Casimir bounds for Cr₇Cu₄ as an open chain of 11

Sites 1, 2, 10, 11 are Cu²⁺ (s = 1/2); sites 3…9 are Cr³⁺ (s = 3/2). H = Σ J Sᵢ·Sⱼ over 10 bonds (model values, cm⁻¹):
J = 20 on 2–3, 3–4, 4–5, 5–6, 6–7, 7–8, 8–9, 9–10
J = −20 on 1–2, 10–11
Bound E₀, the lowest of its 262,144 energies, by splitting H into solvable pieces.

Bounds are rounded outwards (lower ones down, upper ones up). Gaps, the slack and its shares come from the printed numbers.

If H is a sum of pieces, E₀ is at least the sum of their lowest eigenvalues. S(A) sums the spins on the sites A, so S(A)² = Σ s(s+1) + 2Σ Sᵢ·Sⱼ. Two such spins of sizes a and b, coupled to c (written a ⊗ b → c), have S(A)·S(B) = [c(c+1) − a(a+1) − b(b+1)]/2. Images are under (1 11)(2 10)(3 9)(4 8)(5 7).

Minimizing each bond, E₀ ≥ −2×20×(1/2)×(1/2) − 2×20×(1/2)×(3/2 + 1) − 6×20×(3/2)×(3/2 + 1) = −510. That would need S₄·S(3,5) = −2×3.75 = −7.5, below its minimum −6.

A star is a site with some of its neighbours. A linear program shares the couplings among stars:
  20 S₄·S(3,5) ≥ −20×(3/2)×(3 + 1) = −120; likewise S₈·S(7,9)
  20 S₆·S(5,7) ≥ −20×(3/2)×(3 + 1) = −120
  −20 S₁·S₂ ≥ −20×(1/2)×(1/2) = −5; likewise S₁₀·S₁₁
  20 S₂·S₃ ≥ −20×(1/2)×(3/2 + 1) = −25; likewise S₉·S₁₀
So E₀ ≥ −2×120 − 120 − 2×5 − 2×25 = −420.

Any state's mean energy bounds E₀ from above. A collinear state with 3, 5, 7, 9 down satisfies every bond and gives −6×45 − 2×15 − 2×5 = −310. In a coupled state Sᵢ acts as gᵢS(A) (projection theorem), with g = 1 at first. Joining A to B adds the energy K times the product S(A)·S(B), where K = Σ J gᵢgⱼ over the bonds between them:
  Align S(1,2,4) to 5/2: g = 1/5 for s = 1/2 and 3/5 for s = 3/2, inner bonds −20×0.25 = −5.
  S₉ with S₁₀, 3/2 ⊗ 1/2 → 1: product (2 − 3.75 − 0.75)/2 = −1.25, K = 20, energy −25; g scales by (3.75 − 1.25)/2 = 5/4 and −1/4.
  S₇ with S(9,10), 3/2 ⊗ 1 → 5/2: product (8.75 − 3.75 − 2)/2 = 1.5, K = 0, energy 0; g scales by (3.75 + 1.5)/8.75 = 3/5 and 2/5.
  S(1,2,4) with S₃, 5/2 ⊗ 3/2 → 1: product (2 − 8.75 − 3.75)/2 = −5.25, K = 20×(1/5) + 20×(3/5) = 16, energy −84; g scales by (8.75 − 5.25)/2 = 7/4 and −3/4.
  S(1,2,3,4) with S₆, 1 ⊗ 3/2 → 5/2: product (8.75 − 2 − 3.75)/2 = 1.5, K = 0, energy 0; g scales by (2 + 1.5)/8.75 = 2/5 and 3/5.
  S(7,9,10) with S₈, 5/2 ⊗ 3/2 → 1: product (2 − 8.75 − 3.75)/2 = −5.25, K = 20×(3/5) + 20×(1/2) = 22, energy −115.5; g scales by (8.75 − 5.25)/2 = 7/4 and −3/4.
  S₅ with S(7,8,9,10), 3/2 ⊗ 1 → 5/2: product (8.75 − 3.75 − 2)/2 = 1.5, K = 0, energy 0; g scales by (3.75 + 1.5)/8.75 = 3/5 and 2/5.
  S(1,2,3,4,6) with S(5,7,8,9,10), 5/2 ⊗ 5/2 → 0: product (0 − 8.75 − 8.75)/2 = −8.75, K = 2×20×(21/50)×(3/5) + 20×(3/5)×(3/5) = 17.28, energy −151.2.
So E₀ ≤ −5 − 25 − 84 − 115.5 − 151.2 = −380.7, with S = 1/2 carried by S₁₁.

method | certified E₀ | relative gap to −400.23
10 bonds | ≥ −510.00 | 27%
+ 9 stars | ≥ −420.00 | 4.9%
+ mixtures of S(A)², S(B)², S(A)·S(B) on pairs, ≤ 6 connected sites, stars or bicliques (0.1 s) | ≥ −420.00 | 4.9%
SDP, ⟨O†O⟩ ≥ 0 for O linear in the spins (30 moments, <0.1 s) | ≥ −547.09 | 37%
SDP, O quadratic (712 moments, 0.5 s) | ≥ −402.43 | 0.55%
collinear | ≤ −310.00 | 23%
coupled | ≤ −380.70 | 4.9%
matrix-product state (75 multiplets kept, S = 1/2, 0.6 s) | ≤ −400.23 | 0

Uncertified ⟨Sᵢ·Sⱼ⟩, averaged over images, in the matrix-product state (coupled state in brackets): 0.21 (0.13) on 1–2, −1.17 (−1.15) on 2–3, −3.02 (−2.89) on 3–4, −2.77 (−2.68) on 4–5, −2.84 (−2.68) on 5–6. The last split's slack, −400.23 + 420 = 19.77, divides among its pieces by how far their means in that state (from unrounded correlations) exceed their minima:
piece | mean | minimum | share with images
20 S₄·S(3,5) | −115.77 | −120 | 43%
20 S₆·S(5,7) | −113.6 | −120 | 32%
20 S₂·S₃ | −23.4 | −25 | 16%
−20 S₁·S₂ | −4.15 | −5 | 9%